Is Seidl's plan optimal for three particles with a Gaussian repulsion?

On a continuous line, the unit cells from x = 0 to 12 have constant densities ρ = A 0.25, B 0.35, C 0.1, D 0.35, E 0.1, F 0.2, G 0.25, H 0.35, J 0.1, K 0.4, L 0.35, M 0.2. Pairs at distance d repel with w = exp(−d²/16). V is the least mean repulsion of any plan, a joint distribution of the 3 positions with density ρ.

Bounds on V are rounded outwards (lower ones down, upper ones up), and percentages come from the printed numbers. Numbers after “at least” are rounded down, and those after “within” up, as is the constant κ.

With ∫xρ = 18.55 and ∫x²ρ = 152.70, the mean d² of a pair is at most (152.70 − 344.1/3) = 38.0, which would need a fixed centre of mass. As w is falling and convex in d², V ≥ 0.279.

The running totals of ρ are 0.25, 0.6, 0.7, 1.05, 1.15, 1.35, 1.6, 1.95, 2.05, 2.45, 2.8, 3. Seidl's plan puts particles where they reach t, t + 1 and t + 2, for t uniform in (0, 1), moving linearly through
t | positions | repulsion, at the unrounded positions
0 | 0, 3.86, 8.5 | 0.666
0.05 | 0.2, 4, 9 | 0.623
0.15 | 0.6, 5, 9.25 | 0.631
0.25 | 1, 5.5, 9.5 | 0.661
0.35 | 1.29, 6, 9.75 | 0.676
0.45 | 1.57, 6.4, 10 | 0.690
0.6 | 2, 7, 10.43 | 0.701
0.7 | 3, 7.29, 10.71 | 0.821
0.8 | 3.29, 7.57, 11 | 0.821
0.95 | 3.71, 8, 11.75 | 0.750
1 | 3.86, 8.5, 12 | 0.741
Integrating over t gives V ≤ 0.711311. The plan would be optimal if w were convex in d, but w is concave below d ≈ 2.83. The tangent at d = 4.49 stays under w down to 0, and using it on that stretch makes w convex and gives V ≥ 0.694137. The two differ because neighbours come within 3.43.

A plan on cell centres becomes a continuous one, with the same distances, when all particles slide together across their cells. This one gives V ≤ 0.731:
probability | cells | d | repulsion, rounded
0.05 | ADJ | 3, 8, 5 | 0.570 + 0.018 + 0.210 = 0.798
0.1 | AEK | 4, 9, 5 | 0.368 + 0.006 + 0.210 = 0.584
0.1 | AFK | 5, 9, 4 | 0.210 + 0.006 + 0.368 = 0.584
0.1 | BFK | 4, 8, 4 | 0.368 + 0.018 + 0.368 = 0.754
0.1 | BGK | 5, 8, 3 | 0.210 + 0.018 + 0.570 = 0.798
0.15 | BGL | 5, 9, 4 | 0.210 + 0.006 + 0.368 = 0.584
0.1 | CHL | 5, 8, 3 | 0.210 + 0.018 + 0.570 = 0.798
0.1 | DHL | 4, 7, 3 | 0.368 + 0.047 + 0.570 = 0.985
0.15 | DHM | 4, 8, 4 | 0.368 + 0.018 + 0.368 = 0.754
0.05 | DJM | 5, 8, 3 | 0.210 + 0.018 + 0.570 = 0.798

For a lower bound, take any plan and round each coordinate up or down at random, independently and without bias, to a mesh of spacing h. That adds a variance of h²/6 on average, so if w″ ≤ κ the repulsion rises by at most κh²/6 for each pair, or κh²/2 in all. Here w″ peaks at d² = 24, and κ = 0.0558 suffices. Whatever the plan, each cell's weight goes equally to its ends, giving node occupations m. So for any potential u on the nodes, the rounded plan costs at least the mesh bound, Σmu + min(repulsion − Σu), minimized over all their configurations. For h = 1, with an optimal u rounded:
x = 0, 1, 2, 3, 4, 5, 6, 7, 8, 9, 10, 11, 12: m = 0.125, 0.3, 0.225, 0.225, 0.225, 0.15, 0.225, 0.3, 0.225, 0.25, 0.375, 0.275, 0.1; u = 0, 0.17, 0.341, 0.511, 0.697, 0.697, 0.697, 0.741, 0.785, 0.615, 0.444, 0.23, 0
Rounded down, Σmu is 1.4433 and the minimum is −0.7283, with particles at 2, 7 and 10.

Finer meshes, with upper bounds from sliding plans across cells of side h (the best of which stands for V in gap/V), give
h | nodes | mesh bound | κh²/2, rounded up | V ≥ | V ≤ | gap/V | time
1 | 13 | 0.715 | 0.028 | 0.687 | 0.731 | 6.2% | 0.01 s
1/2 | 25 | 0.7121 | 0.0070 | 0.7051 | 0.7163 | 1.6% | 0.01 s
1/4 | 49 | 0.7113 | 0.0018 | 0.7095 | 0.7126 | 0.44% | 0.03 s
1/8 | 97 | 0.71141 | 0.00044 | 0.71097 | 0.71159 | 0.087% | 0.09 s
1/16 | 193 | 0.711327 | 0.000109 | 0.711218 | 0.711390 | 0.024% | 0.6 s
1/32 | 385 | 0.711310 | 0.000028 | 0.711282 | 0.711332 | 0.0070% | 4 s

The best of these bounds are 0.711282 ≤ V ≤ 0.711311, so Seidl's plan is within 0.0041%, but not proved optimal. Changing the range in w = exp(−d²/s), and taking the better of the mesh h = 1/16 and the bounds from Seidl's plan:
s | V ≥ | V ≤ | Seidl's plan | which is
6.25 | 0.1521 | 0.1522 | 0.1522 | optimal, as the tangent at d = 2.81 leaves w unchanged at all its distances
42.25 | 1.4931 | 1.4933 | 1.5293 | too high by at least 2.4%
144 | 2.3493 | 2.3495 | 2.3939 | too high by at least 1.8%